Testing eight moments of two boson modes

The a are boson annihilation operators. Does any state have these means?
  (a) ⟨a₂†a₂⟩ = 0.32, ⟨a₂†a₂²⟩ = −0.36, ⟨a₂†a₁a₂⟩ = 0, ⟨a₂†²a₂²⟩ = 0.16, ⟨a₂†a₁a₂²⟩ = −0.1, ⟨a₂†a₁²a₂⟩ = 0.2, ⟨a₂†²a₁a₂⟩ = 0, ⟨a₁†a₂†a₁a₂⟩ = 0.1
  (b) ⟨a₂†a₂⟩ = 0.32, ⟨a₂†a₂²⟩ = 0.14, ⟨a₂†a₁a₂⟩ = 0.04, ⟨a₂†²a₂²⟩ = 0.52, ⟨a₂†a₁a₂²⟩ = −0.2, ⟨a₂†a₁²a₂⟩ = 0.2, ⟨a₂†²a₁a₂⟩ = 0.02, ⟨a₁†a₂†a₁a₂⟩ = 0.12
  (c) ⟨a₂†a₂⟩ = 1.52, ⟨a₂†a₂²⟩ = 1.54, ⟨a₂†a₁a₂⟩ = 0.08, ⟨a₂†²a₂²⟩ = 0.98, ⟨a₂†a₁a₂²⟩ = −0.3, ⟨a₂†a₁²a₂⟩ = 0.2, ⟨a₂†²a₁a₂⟩ = −0.14, ⟨a₁†a₂†a₁a₂⟩ = 0.12
  (d) ⟨a₂†a₂⟩ = 0.9, ⟨a₂†a₂²⟩ = 0.2, ⟨a₂†a₁a₂⟩ = 0.05, ⟨a₂†²a₂²⟩ = 0.8, ⟨a₂†a₁a₂²⟩ = 0, ⟨a₂†a₁²a₂⟩ = 0, ⟨a₂†²a₁a₂⟩ = 0.2, ⟨a₁†a₂†a₁a₂⟩ = 0.05

(a) For A = x₁·a₂ + x₂·a₁†a₂ + x₃·a₁a₂ + x₄·a₂†a₂ with real x, every state has ⟨A†A⟩ = xᵀMx ≥ 0. Here Mᵢⱼ is the real part of ⟨Oᵢ†Oⱼ⟩, for the operators O in A. The given means are real, so the adjoint of each operator has the same mean:
  M₁₁ = ⟨a₂†a₂⟩; M₁₂ = ⟨a₂†a₁a₂⟩; M₁₃ = ⟨a₂†a₁a₂⟩; M₁₄ = ⟨a₂†a₂²⟩
  M₂₂ = ⟨a₂†a₂⟩ + ⟨a₁†a₂†a₁a₂⟩; M₂₃ = ⟨a₂†a₁²a₂⟩; M₂₄ = ⟨a₂†²a₁a₂⟩
  M₃₃ = ⟨a₁†a₂†a₁a₂⟩; M₃₄ = ⟨a₂†a₁a₂²⟩
  M₄₄ = ⟨a₂†a₂⟩ + ⟨a₂†²a₂²⟩
With the given numbers, M = [[0.32, 0, 0, −0.36], [0, 0.42, 0.2, 0], [0, 0.2, 0.1, −0.1], [−0.36, 0, −0.1, 0.48]]. No principal 2 × 2 minor is negative. Completing squares,
  50xᵀMx = (1/4)(8x₁ − 9x₄)² + (5/12)(−4x₃ + 3x₄)² + (1/21)(21x₂ + 10x₃)² − (45/7)x₃².

The squared forms are independent, so a negative coefficient makes xᵀMx negative for some x, and no state has these means. For example, A = a₂ + a₁a₂ + a₂†a₂ demands 2⟨a₂†a₂⟩ + 2⟨a₂†a₁a₂⟩ + 2⟨a₂†a₂²⟩ + 2⟨a₂†a₁a₂²⟩ + ⟨a₁†a₂†a₁a₂⟩ + ⟨a₂†²a₂²⟩ ≥ 0, but 2·0.32 + 2·(−0.36) + 2·(−0.1) + 0.1 + 0.16 = −0.02.

(b) With the given numbers, M = [[0.32, 0.04, 0.04, 0.14], [0.04, 0.44, 0.2, 0.02], [0.04, 0.2, 0.12, −0.2], [0.14, 0.02, −0.2, 0.84]]. Completing squares,
  50xᵀMx = (2/3)(x₁ + 5x₂ + 3x₃ − 5x₄)² + (1/48)(−4x₁ + 16x₂ + 53x₄)² + (1/240)(60x₁ + 59x₄)² − (5723/120)x₄².

No state has these means: A = a₂ − 3a₁a₂ + a₁†a₂ − a₂†a₂ demands 3⟨a₂†a₂⟩ − 4⟨a₂†a₁a₂⟩ − 2⟨a₂†a₂²⟩ + 6⟨a₂†a₁a₂²⟩ − 2⟨a₂†²a₁a₂⟩ − 6⟨a₂†a₁²a₂⟩ + 10⟨a₁†a₂†a₁a₂⟩ + ⟨a₂†²a₂²⟩ ≥ 0, but 3·0.32 − 4·0.04 − 2·0.14 + 6·(−0.2) − 2·0.02 − 6·0.2 + 10·0.12 + 0.52 = −0.2.

(c) With the given numbers, M = [[1.52, 0.08, 0.08, 1.54], [0.08, 1.64, 0.2, −0.14], [0.08, 0.2, 0.12, −0.3], [1.54, −0.14, −0.3, 2.5]]. Completing squares,
  50xᵀMx = (1/6)(4x₁ + 10x₂ + 6x₃ − 15x₄)² + (1/147)(−4x₁ + 98x₂ + 27x₄)² + (3/58604)(1196x₁ + 1433x₄)² − (27005/1196)x₄².

No state has these means: A = a₂ − 2a₁a₂ − a₂†a₂ demands 2⟨a₂†a₂⟩ − 4⟨a₂†a₁a₂⟩ − 2⟨a₂†a₂²⟩ + 4⟨a₂†a₁a₂²⟩ + 4⟨a₁†a₂†a₁a₂⟩ + ⟨a₂†²a₂²⟩ ≥ 0, but 2·1.52 − 4·0.08 − 2·1.54 + 4·(−0.3) + 4·0.12 + 0.98 = −0.1.

(d) With the given numbers, M = [[0.9, 0.05, 0.05, 0.2], [0.05, 0.95, 0, 0.2], [0.05, 0, 0.05, 0], [0.2, 0.2, 0, 1.7]]. Completing squares,
  20xᵀMx = (x₁ + x₃)² + (1/17)(17x₁ + x₂ + 4x₄)² + (2/2737)(161x₂ + 32x₄)² + (5202/161)x₄².

No square has a negative coefficient, which proves nothing by itself. But the means are those of (−1 + a₁† − a₂† − a₁†a₂† + 2a₁†² − 2a₂†²)|0⟩, of squared norm 20.